A one-dimensional cluster A₂B with contact forces

The real line holds two bosons A of mass 4 and one particle B of mass 5. H = Σpᵢ²/2mᵢ + Σgᵢⱼδ(xᵢ − xⱼ) over three pairs (ħ = 1), where g(AA) = −1 and g(AB) = −3. Is A₂B stable, and where is the bottom E of its spectrum?

Decimal bounds, including those on the margin of stability, are rounded outwards (lower ones down, upper ones up). Percentages come from the printed bounds.

A pair of reduced mass μ has the cusp exp(−κ|x|), with κ = −μg: κ(AA) = 1 × 2 = 2 and κ(AB) = 3 × 20/9 = 20/3. So A₂ is bound at −½ × 2 × 1 = −1 and AB is bound at −½ × 20/3 × 3 = −10.

Hall–Post: the internal kinetic energy is the sum of the pairs' relative ones with weights (mᵢ + mⱼ)/13, and each weight divides that pair's energy. That gives E ≥ −1/(8/13) − 2 × 10/(9/13) = −2197/72 ≥ −30.5139.

Barta: E is at least the least Hψ/ψ of any positive ψ. The product ψ of the three cusps cancels every δ, and decays in each gap at the rate a = Σκ of the pairs spanning it. With vᵢ = −∂ᵢ ln ψ/mᵢ, the two orderings up to reflection have
ordering | a | v | Hψ/ψ = −Σ½mv² | probability
AAB | 26/3, 40/3 | −13/6, −7/6, 8/3 | −169/18 − 49/18 − 160/9 = −269/9 | 13/23
ABA | 26/3, 26/3 | −13/6, 0, 13/6 | −169/18 − 169/18 = −169/9 | 10/23
The least value, in AAB, proves E ≥ −269/9 ≥ −29.8889. The probabilities go as 1/Πa, halved for ABA with no separate mirror image, and averaging gives E ≤ −1729/69 ≤ −25.0579.

The v need not be a gradient. Squaring ∂ᵢ + mᵢvᵢ proves E ≥ −max Σ½mv² whenever the separation speeds of two neighbours, before and after their exchange, add up to at least −2g: 2 for AA and 6 for AB. The optimum rounds to this, with v reversed and negated in mirror images.
ordering | v | Σ½mv²
AAB | −2.03, −1.03, 2.45 | 25.36985
ABA | −2.52, 0, 2.52 | 25.4016
In AAB, for instance, AA has 2 × 1 = 2 and AB has 3.48 + 2.52 = 6 with ABA. Hence E ≥ −25.4016.

For an upper bound, let the rate in a gap depend freely on the two groups that it separates: a = 9.1 for A–AB and 12.8 for B–A₂.
ordering | probability | v | Σ½mv² | contacts Σga
AAB | 0.5871 | −2.275, −0.925, 2.56 | 28.45 | −9.1 − 38.4 = −47.5
ABA | 0.4129 | −2.275, 0, 2.275 | 20.70 | −27.3 − 27.3 = −54.6
The unrounded entries give E ≤ −25.1826, and sums of 3, 8 and 24 such functions, with identical particles told apart and then symmetrized, give −25.2355, −25.2508 and −25.2530 (0.66 s).

Against E ≤ −25.2530, relative gaps are 21% for Hall–Post, 18% for Barta and 0.51% for the unrounded v, whose bound is −25.3819 (7 ms). Uncertified, the optimum's multipliers (and the trial state) give probability 0.622 (0.600) to AAB and 0.378 (0.400) to ABA, while ⟨δ⟩ is 5.05 (5.24) for AA and 7.62 (7.54) for AB.

Thresholds are −10 for A + AB and −1 for B + A₂. So A₂B is stable, by at least 15.2530 and at most 15.3819, against A + AB.